Ground-state bootstrap of a soft mode with three components

On the whole of ℝ³, with ħ = 1, H = ½(p_x² + p_y² + p_z²) + V and
  V = 2(x² + y² + z²) − (x² + y² + z²)² + (x²y² + x²z² + y²z²) + 0.1(x² + y² + z²)³.
Bound the ground energy E₀ on both sides.

Bounds, including derived ones, are rounded outwards (lower ones down, upper ones up). Widths, growth factors and percentages come from the printed numbers, and keep two significant digits.

Expanded, V = 0.1x⁶ + 0.3x⁴y² + 0.3x⁴z² + 0.3x²y⁴ + 0.6x²y²z² + 0.3x²z⁴ + 0.1y⁶ + 0.3y⁴z² + 0.3y²z⁴ + 0.1z⁶ − x⁴ − x²y² − x²z² − y⁴ − y²z² − z⁴ + 2x² + 2y² + 2z². The ground state is invariant under z → −z, y → −y, x → −x, (y, z) → (z, y) and (x, y) → (y, x). The partial derivatives of V are
  V_x = 0.6x⁵ + 1.2x³y² + 1.2x³z² + 0.6xy⁴ + 1.2xy²z² + 0.6xz⁴ − 4x³ − 2xy² − 2xz² + 4x
  V_y = 0.6x⁴y + 1.2x²y³ + 1.2x²yz² + 0.6y⁵ + 1.2y³z² + 0.6yz⁴ − 2x²y − 4y³ − 2yz² + 4y
  V_z = 0.6x⁴z + 1.2x²y²z + 1.2x²z³ + 0.6y⁴z + 1.2y²z³ + 0.6z⁵ − 2x²z − 2y²z − 4z³ + 4z
Stationarity, ⟨[H, O]⟩ = 0, gives
  O = xp_x: ⟨p_x²⟩ = 0.6⟨x⁶⟩ + 1.2⟨x⁴y²⟩ + 1.2⟨x⁴z²⟩ + 0.6⟨x²y⁴⟩ + 1.2⟨x²y²z²⟩ + 0.6⟨x²z⁴⟩ − 4⟨x⁴⟩ − 2⟨x²y²⟩ − 2⟨x²z²⟩ + 4⟨x²⟩
So E₀ = ⟨ε⟩, with ε = 0.4x⁶ + 1.2x⁴y² + 1.2x⁴z² + 1.2x²y⁴ + 2.4x²y²z² + 1.2x²z⁴ + 0.4y⁶ + 1.2y⁴z² + 1.2y²z⁴ + 0.4z⁶ − 3x⁴ − 3x²y² − 3x²z² − 3y⁴ − 3y²z² − 3z⁴ + 4x² + 4y² + 4z².

Every state has ⟨O†O⟩ ≥ 0, and the ground state also has ⟨O†[H, O]⟩ ≥ 0, as O cannot lower its energy. For O = ∂_x + W, with a polynomial W, these are ⟨P⟩ ≥ 0 and ⟨N⟩ ≥ 0, where
  P = xV_x + W² − W_x, N = ½V_xx − 2WV_x + 0.5|∇W|², and likewise in the other variables.

From below:
  O = ∂_x + 0.5xy² + 0.5xz²: P₁ = 0.6x⁶ + 1.2x⁴y² + 1.2x⁴z² + 0.85x²y⁴ + 1.7x²y²z² + 0.85x²z⁴ − 4x⁴ − 2x²y² − 2x²z² + 4x² − 0.5y² − 0.5z²
  O = ∂_y + 0.5x²y + 0.5yz²: P₂ = 0.85x⁴y² + 1.2x²y⁴ + 1.7x²y²z² + 0.6y⁶ + 1.2y⁴z² + 0.85y²z⁴ − 2x²y² − 4y⁴ − 2y²z² − 0.5x² + 4y² − 0.5z²
  O = ∂_z + 0.5x²z + 0.5y²z: P₃ = 0.85x⁴z² + 1.7x²y²z² + 1.2x²z⁴ + 0.85y⁴z² + 1.2y²z⁴ + 0.6z⁶ − 2x²z² − 2y²z² − 4z⁴ − 0.5x² − 0.5y² + 4z²
  ε − 0.5P₁ − 0.5P₂ − 0.5P₃ = 0.1x⁶ + 0.175x⁴y² + 0.175x⁴z² + 0.175x²y⁴ − 0.15x²y²z² + 0.175x²z⁴ + 0.1y⁶ + 0.175y⁴z² + 0.175y²z⁴ + 0.1z⁶ − x⁴ − x²y² − x²z² − y⁴ − y²z² − z⁴ + 2.5x² + 2.5y² + 2.5z²
This equals 0 + Σ vᵀGv, where the positive pivots of G's Gaussian elimination show that it is a sum of squares:
  v = (xy² − xz², −0.2x³ − 0.2xz² + x), G = [0.075, −0.25; −0.25, 2.5], pivots ≈ 0.075, 1.7
  v = (x²y − yz², −0.2y³ − 0.2yz² + y), G = [0.075, −0.25; −0.25, 2.5], pivots ≈ 0.075, 1.7
  v = (x²z − y²z, −0.2y²z − 0.2z³ + z), G = [0.075, −0.25; −0.25, 2.5], pivots ≈ 0.075, 1.7
Hence E₀ ≥ 0.

From above:
  O = ∂_x + 2.3x: N₄ = −2.76x⁶ − 5.52x⁴y² − 5.52x⁴z² − 2.76x²y⁴ − 5.52x²y²z² − 2.76x²z⁴ + 19.9x⁴ + 11x²y² + 11x²z² + 0.3y⁴ + 0.6y²z² + 0.3z⁴ − 24.4x² − y² − z² + 4.645
  O = ∂_y + 2.3y: N₅ = −2.76x⁴y² − 5.52x²y⁴ − 5.52x²y²z² − 2.76y⁶ − 5.52y⁴z² − 2.76y²z⁴ + 0.3x⁴ + 11x²y² + 0.6x²z² + 19.9y⁴ + 11y²z² + 0.3z⁴ − x² − 24.4y² − z² + 4.645
  O = ∂_z + 2.3z: N₆ = −2.76x⁴z² − 5.52x²y²z² − 5.52x²z⁴ − 2.76y⁴z² − 5.52y²z⁴ − 2.76z⁶ + 0.3x⁴ + 0.6x²y² + 11x²z² + 0.3y⁴ + 11y²z² + 19.9z⁴ − x² − y² − 24.4z² + 4.645
  −ε − 0.16N₄ − 0.16N₅ − 0.16N₆ = 0.0416x⁶ + 0.1248x⁴y² + 0.1248x⁴z² + 0.1248x²y⁴ + 0.2496x²y²z² + 0.1248x²z⁴ + 0.0416y⁶ + 0.1248y⁴z² + 0.1248y²z⁴ + 0.0416z⁶ − 0.28x⁴ − 0.616x²y² − 0.616x²z² − 0.28y⁴ − 0.616y²z² − 0.28z⁴ + 0.224x² + 0.224y² + 0.224z² − 2.2296
This equals −3.54 + Σ vᵀGv:
  v = (z², y², x², 1), G = [0.0704, 0.0632, 0.0632, −0.28755; 0.0632, 0.0704, 0.0632, −0.28755; 0.0632, 0.0632, 0.0704, −0.28755; −0.28755, −0.28755, −0.28755, 1.3104], pivots ≈ 0.070, 0.014, 0.011, 0.050
  v = (xz², xy², x³, x), G = [0.04672, 0.0416, 0.039035, −0.1856; 0.0416, 0.04672, 0.039035, −0.1856; 0.039035, 0.039035, 0.0416, −0.1752; −0.1856, −0.1856, −0.1752, 0.7991], pivots ≈ 0.047, 0.0097, 0.0071, 0.0016
  v = (yz², y³, x²y, y), G = [0.04672, 0.039035, 0.0416, −0.1856; 0.039035, 0.0416, 0.03904, −0.1752; 0.0416, 0.03904, 0.04673, −0.1856; −0.1856, −0.1752, −0.1856, 0.7991], pivots ≈ 0.047, 0.0090, 0.0076, 0.0016
  v = (z³, y²z, x²z, z), G = [0.0416, 0.03904, 0.03904, −0.1752; 0.03904, 0.04673, 0.0416, −0.1856; 0.03904, 0.0416, 0.04673, −0.1856; −0.1752, −0.1856, −0.1856, 0.7991], pivots ≈ 0.042, 0.010, 0.0077, 0.0016
Hence E₀ ≤ 3.54.

Give weight 1 to x, y and z and weight 3 to each momentum. Both conditions, for all O up to a total weight, and stationarity, for products of two such O, form a semidefinite program in the moments. Its least and greatest ⟨H⟩ bound E₀, and its duals are checked exactly. The width between the bounds is relative to the zero-point energy, E₀ − min V ≈ 4.43.

constraints | free moments | lower | upper | width | seconds
⟨V⟩ with position moments only | 6 | −2.6147 | none | — | 0.02
weight 3, without ⟨O†[H, O]⟩ ≥ 0 | 6 | 0.08 | none | — | 0.04
weight 3 (23 operators) | 8 | 0.08 | 3.07 | 0.67 | 0.05
weight 4 (47 operators) | 16 | 0.43 | 2.59 | 0.49 | 0.1
weight 5 (86 operators) | 26 | 1.66 | 2.33 | 0.15 | 0.3
weight 6 (150 operators) | 40 | 1.780 | 2.26 | 0.11 | 0.6
weight 7 (249 operators) | 61 | 1.8134 | 2.08 | 0.060 | 2
weight 8 (393 operators) | 88 | 1.81419 | 1.888 | 0.017 | 10

Trial states give E₀ ≤ 2.04 (Hartree product) and E₀ ≤ 1.81447 (34 oscillator states a variable). The bootstrap's upper bound passes the first at weight 8.

With constraints left out at weight 7, each bound's distance from the opposite end of the best interval, [1.81419, 1.81447], grows by the factor in brackets:

restriction | lower | upper
momenta appear in no product | 1.46 (×330) | 2.83 (×3.8)
no O above weight 3 mixes variables | 1.00 (×760) | 2.92 (×4.2)
no O above weight 3 mixes three variables | 1.8117 (×2.6) | 2.19 (×1.4)
⟨O†[H, O]⟩ ≥ 0 only to weight 6, stationarity kept | 1.8129 (×1.5) | 2.18 (×1.4)
⟨O†O⟩ only to weight 6 | 1.796 (×17) | 2.16 (×1.3)

The same constraints bound other means. The further columns are uncertified.

mean of | certified at weight 7 | a loose optimum at weight 3, without ⟨O†[H, O]⟩ ≥ 0 | Hartree product state
x² | [0.78, 1.12] | 1.243 | 0.48
x²y² | [0.31, 0.42] | 0.25 | 0.23
x⁴ | [2.1, 4.0] | 5.996 | 0.72
p_x² | [0.57, 1.00] | 0.68 | 0.54

The loose optimum has ⟨x⁴⟩/⟨x²⟩² = 3.88, while the true ratio is in [1.6, 6.6]. The variance of x is at least 0.78, so the dipole sum rule makes its polarizability at least 4 × 0.78² ≥ 2.433. A Gaussian with variances 0.47, 0.47 and 0.47 gives E₀ ≤ 2.058, above the best upper bound by 5.5% of the zero-point energy.